Temple and Schur bounds for Ni₃Mn as a three-armed star

Site 1 is Mn²⁺ (s = 5/2); sites 2, 3, 4 are Ni²⁺ (s = 1). H = Σ J Sᵢ·Sⱼ over 3 bonds (model values, cm⁻¹):
J = 5 on 1–3
J = 4 on 1–2, 1–4
Bound E(S), the lowest energy of total spin S, and find the ground state's spin.

Bounds are rounded outwards (lower ones down, upper ones up), and the squared elements w and the terms of Schur's sum are rounded up. Errors and differences come from the printed numbers.

With S(…) summing spins, H is H₀ = 4 S₁·S(2,3,4) plus V = S₁·S₃. If S(2,4) and S(2,3,4) have spins a and b, H₀ has Kambe's levels ε = −2 b(b+1) + 2 S(S+1) − 17.5. Also S₁·S₃ ≥ −1×(5/2 + 1) = −3.5.

By Weyl, a sector's nth level is at least its nth ε − 3.5; ρ is this bound for n = 2. Its first Kambe state has ⟨H⟩ = η ≥ E, where each bond of V adds J × projection factors × the dot product of the groups it joins. V's squared elements w to other states follow from 6j symbols, and only nonzero ones are listed. Temple gives E ≥ η − Σw/(ρ − η) if η < ρ. The Schur complement gives E ≥ L if L < ρ and Σ w/(ε − 3.5 − L) ≤ η − L.

S = 1/2, 3 multiplets: (a, b) = (2, 3) at ε = −40, (1, 2) at −28, (2, 2) at −28.
  η = −40 + 1×(1/3)×(−10) = −130/3, between −43.33334 and −43.33333, and ρ = −31.5.
  To (2, 2) at −28: w < 0.3889
  Temple: E ≥ −43.33334 − 0.3889/11.83333 ≥ −43.3663.
  Schur: L = −43.3662 works, as 0.3889/11.8662 ≤ 0.03278 ≤ 0.03286.

S = 3/2, 6 multiplets: (a, b) = (2, 3) at ε = −34, (1, 2) at −22, (2, 2) at −22, (0, 1) at −14, …
  η = −34 + 1×(1/3)×(−17/2) = −221/6, between −36.833334 and −36.833333, and ρ = −25.5.
  To (2, 2) at −22: w < 1.4223
  Temple: E ≥ −36.833334 − 1.4223/11.333333 ≥ −36.9589.
  Schur: L = −36.9575 works, as 1.4223/11.4575 ≤ 0.124138 ≤ 0.124166.

Diagonalization certifies −43.36074 ≤ E(1/2) ≤ −43.36073. Errors from that upper end, relative to η − E ≈ −43.33333 + 43.36073 = 0.0274, with Schur and Ritz keeping the lowest Kambe states exactly:
  Weyl: ≥ −43.5 (508%)
  Temple: ≥ −43.3663 (20%)
  1 state: ≥ −43.3662 (20%), ≤ −43.33333 (100%)
Second-order perturbation theory, −43.33333 − 0.3889/12 ≈ −43.3657, is too low by 18% of η − E.

For other spins Weyl gives E(5/2) ≥ −27.5 from (2, 3), E(7/2) ≥ −13.5 from (2, 3), E(9/2) ≥ 4.5 from (2, 3), and no less for the rest. So S = 1/2 is lowest, by between −36.9575 + 43.36073 = 6.40323 and −36.833333 + 43.36074 = 6.527407 cm⁻¹.